Ground state of 5 logarithmic charges on the half-line x > −2 beside 2 fixed charges

5 classical unit charges move on the half-line x > −2, with the pair energy −ln|x − x′|. Each also has the energy U(x) = (1/2)x − 5 ln|x + 2| − 2 ln|x|, from a uniform field, a charge 5 fixed at −2 and a charge 2 fixed at 0. Find the lowest energy E₀, and how many charges lie on each side of 0.

Bounds, including the cost of any other n, are rounded outwards (lower ones down, upper ones up). Gaps come from the printed bounds.

With the order fixed, and the number n of charges left of 0, every term is convex, so the energy lies above its tangent plane and a stationary point is that sector's minimum. Following Stieltjes, let y = Π(x − x_i). The force on x_i from the other mobile charges is y″/(2y′), and must equal U′ = 1/2 − 5/(x + 2) − 2/x. So (x² + 2x)y″ + (−x² + 12x + 8)y′ vanishes at all 5 zeros of y, and is a multiple of y. The leading power fixes the factor as −5x + λ, with λ still free.

Moving −5xy to the left leaves a tridiagonal eigenvalue problem for λ:
1 ↦ 5x
x ↦ 4x² + 12x + 8
x² ↦ 3x³ + 26x² + 20x
x³ ↦ 2x⁴ + 42x³ + 36x²
x⁴ ↦ x⁵ + 60x⁴ + 56x³
x⁵ ↦ 80x⁵ + 80x⁴
The leading minors of λ minus this matrix, by the three-term recursion, are
λ
λ² − 12λ − 40
λ³ − 38λ² + 192λ + 1040
λ⁴ − 80λ³ + 1680λ² − 5728λ − 39360
λ⁵ − 140λ⁴ + 6368λ³ − 102272λ² + 282816λ + 2245120
λ⁶ − 220λ⁵ + 17488λ⁴ − 605312λ³ + 8330176λ² − 19921920λ − 176460800

The last has 6 real roots. Each gives a y with a different n, as isolating its zeros in interval arithmetic shows, so every sector is covered. Σx and E use the unrounded zeros.
λ | Σx | zeros | n | E, at least
−3.26 | 83.26 | 6.055, 10.279, 15.297, 21.563, 30.065 | 0 | −78.670928
9.763 | 70.237 | −0.668, 8.445, 13.71, 20.09, 28.66 | 1 | −70.9308
25.049 | 54.951 | −0.949, −0.443, 11.401, 18.108, 26.834 | 2 | −58.8921
42.519 | 37.481 | −1.142, −0.699, −0.321, 15.243, 24.4 | 3 | −42.3298
62.119 | 17.881 | −1.285, −0.898, −0.543, −0.245, 20.852 | 4 | −20.9424
83.809 | −3.809 | −1.395, −1.055, −0.73, −0.435, −0.194 | 5 | 5.6654
Each sector attains its E, so −78.670928 ≤ E₀ ≤ −78.670927, with n = 0. Any other n costs at least 7.7 more. For n = 0, y ≈ x⁵ − 83.26x⁴ + 2593x³ − 37572x² + 251500x − 617300.

Cluster bounds, for comparison. Averaging over all subsets of m charges, E is 20/(m(m − 1)) times the mean energy of a subset in the weaker field tU, with t = (m − 1)/4. The same equation gives a subset's minimum. The last column is the gap per pair, relative to the unit coupling.
m | t | best positions | minimum | factor | lower bound | gap
2 | 1/4 | 8.175, 25.122 | −8.35573 | 10 | −83.558 | 49%
3 | 1/2 | 7.023, 15.289, 27.64 | −24.25702 | 10/3 | −80.857 | 22%
4 | 3/4 | 6.429, 11.979, 19.11, 29.088 | −47.70768 | 5/3 | −79.513 | 8.4%